Ground-space overlaps and the gap of a 5-state chain with a matrix-product ground state

On an infinite chain with the states |0⟩, |1⟩, |2⟩, |3⟩, |4⟩, Ω has amplitudes ⋯A(s₁)A(s₂)⋯, where
A(0) = [[0,0,2], [0,0,0], [0,2,0]]
A(1) = [[2,0,0], [0,−1,0], [0,0,0]]
A(2) = [[1,0,0], [0,0,0], [0,0,1]]
A(3) = [[0,0,0], [1,0,0], [0,0,0]]
A(4) = [[0,2,0], [0,0,−2], [0,0,0]]
In H = Σhᵢ, each h projects 2 adjacent sites on the kernel of their density matrix in Ω. Bound the bulk gap Δ.

All bounds are rounded outwards (lower ones down, upper ones up). Percentages come from the printed bounds.

The entries of A(s₁)A(s₂) give the 2-site states that occur in Ω:
(1,1): 4|11⟩ + 2|12⟩ + 2|21⟩ + |22⟩ + 2|43⟩
(1,2): 4|00⟩ + 4|14⟩ + 2|24⟩ − 2|41⟩
(1,3): 2|02⟩ + 4|10⟩ + 2|20⟩ − 4|44⟩
(2,1): −|13⟩ + 2|31⟩ + |32⟩
(2,2): |11⟩ + 2|34⟩ − 4|40⟩
(2,3): 2|14⟩ + 2|30⟩ − 2|42⟩
(3,1): 2|03⟩
(3,2): −2|01⟩ + 2|20⟩
(3,3): −4|04⟩ + |22⟩
They span 9 of 25 dimensions. Products of length 2 span all 3×3 matrices and 3 sites have exactly 9 zero-energy states. So on any longer stretch those differ only by their end indices, and Ω is the infinite chain's only one.

Lower bounds. Let εₘ be the least nonzero level of m consecutive terms with open ends. Terms more than 1 apart commute, so their products are ≥ 0, and ‖h‖ ≤ 1. Squaring the block and adding its translates, as Knabe did, then gives Δ ≥ (mεₘ − 1)/(m − 1), which no length below makes positive. A semidefinite program also finds a γ for which H² − γH splits into positive m-term pieces and positive distant products, so Δ ≥ γ.
m | largest matrix | εₘ ≥ | unknowns in the program | γ | seconds
2 | 42 | 0.0897 | 36 | fails (≈ −0.54) | 0.07
3 | 209 | 0.1130 | 2025 | 0.107 | 6

The transfer map E(X) = ΣA(s)XA(s)ᵀ is [[5,4,4], [1,1,4], [0,4,1]] on X₁₁,X₂₂,X₃₃ and [[−2,−4,0], [0,0,0], [0,4,1]] on X₁₂,X₂₃,X₃₁ (likewise transposed). From (x + 3)(x + 2)²x²(x − 1)²(x − 3)(x − 7) = 0 its top eigenvalue is λ = 7, with left eigenvector L = diag(1, 2, 2) and right R = diag(10, 3, 2). The next in modulus is 3, so the correlation length is 1.18.

Inner products of n-site ground states are entries of Eⁿ, here block by block:
E²: [[29,40,40], [6,21,12], [4,8,17]]; [[4,8,0], [0,0,0], [0,4,1]]
E³: [[185,316,316], [51,93,120], [28,92,65]]; [[−8,−16,0], [0,0,0], [0,4,1]]
They fix δ = ‖G_XY G_YZ − G_XYZ‖, where G projects on the zero-energy states of adjacent stretches X, Y, Z. Following Fannes, Nachtergaele and Werner, cover the chain by blocks XY of m terms, s = |X| = |Z| sites apart. Each is at least εₘ(1 − G), and those projectors add up to an operator with gap at least 1 − 2δ. Averaging over the s placements gives Δ ≥ (s/m)εₘ(1 − 2δ):
2+1+2 sites: δ ≤ 0.735, no bound
2+2+2 sites: δ ≤ 0.238, Δ ≥ (2/3)·0.1130·0.524 ≥ 0.0394
Nachtergaele's martingale method instead sorts an excitation by the leftmost site Z at which it leaves the ground space. If YZ has n sites and m terms, X is infinite and δ√n < 1, then Δ ≥ εₘ(1 − δ√n)²/m:
∞+2+1 sites: δ ≤ 0.219, δ√3 ≤ 0.38, Δ ≥ 0.0897·0.62²/2 ≥ 0.0172
∞+3+1 sites: δ ≤ 0.121, δ√4 ≤ 0.242, Δ ≥ 0.1130·0.758²/3 ≥ 0.0216

One site has density matrix [[16,0,0,0,0], [0,23,10,0,0], [0,10,7,0,0], [0,0,0,10,0], [0,0,0,0,14]]/70. A single mode Σₓe^(ikx)(Oₓ − ⟨O⟩)Ω is orthogonal to Ω, so Δ is at most its energy f/S, where f and S are the Fourier sums over all x of ⟨O₀†HOₓ⟩ and of the connected Cₓ = ⟨O₀†Oₓ⟩. Cₓ and S come from unrounded values. The 9 best distinct bounds from the |s⟩⟨t|, with k the best multiple of π/2 or π/3 for each O:
O | ⟨O⟩ | C₀, C₁, C₂ | f | k | S | Δ ≤
|0⟩⟨0| | 8/35 | 216/1225, −4/1225, 172/8575 | 0.1377 + 0.02181 cos k | π | 286/1225 | 0.497
|0⟩⟨3| | 0 | 1/7, 0, 0 | 0.12746 + (16/931) cos k | π | 1/7 | 0.772
|0⟩⟨4| | 0 | 1/5, 0, 0 | 0.1708 − 0.01506 cos k | 0 | 1/5 | 0.779
|1⟩⟨1| | 23/70 | 0.221, 43/700, 0.0282 | 0.2456 + 0.01355 cos k | 0 | 0.4402 | 0.589
|1⟩⟨2| | 1/7 | 39/490, 1/49, 3/343 | 0.0878 + 0.00786 cos k | 0 | 37/245 | 0.634
|1⟩⟨3| | 0 | 1/7, −2/49, 4/343 | 0.1356 − 0.02467 cos k | π | 9/35 | 0.624
|3⟩⟨1| | 0 | 23/70, −2/49, 4/343 | 0.4032 + 0.05718 cos k | π | 31/70 | 0.782
|3⟩⟨3| | 1/7 | 6/49, −1/49, −3/343 | 0.0988 − (5/147) cos k | π/3 | 215/1813 | 0.690
|4⟩⟨2| | 0 | 1/10, 0, 8/1715 | 0.1138 + 0.02439 cos k | π | 277/2450 | 0.791
Optimizing a plane wave of one tensor that replaces the A's on 1, 2, 3 sites (36, 180, 900 parameters, 7 s) gives Δ ≤ 0.187, 0.169, 0.167 at k = π.

So 0.107 ≤ Δ ≤ 0.167, a width of 36% of the upper bound. Overlapping blocks reach 24% of the upper bound, and the martingale method 13%.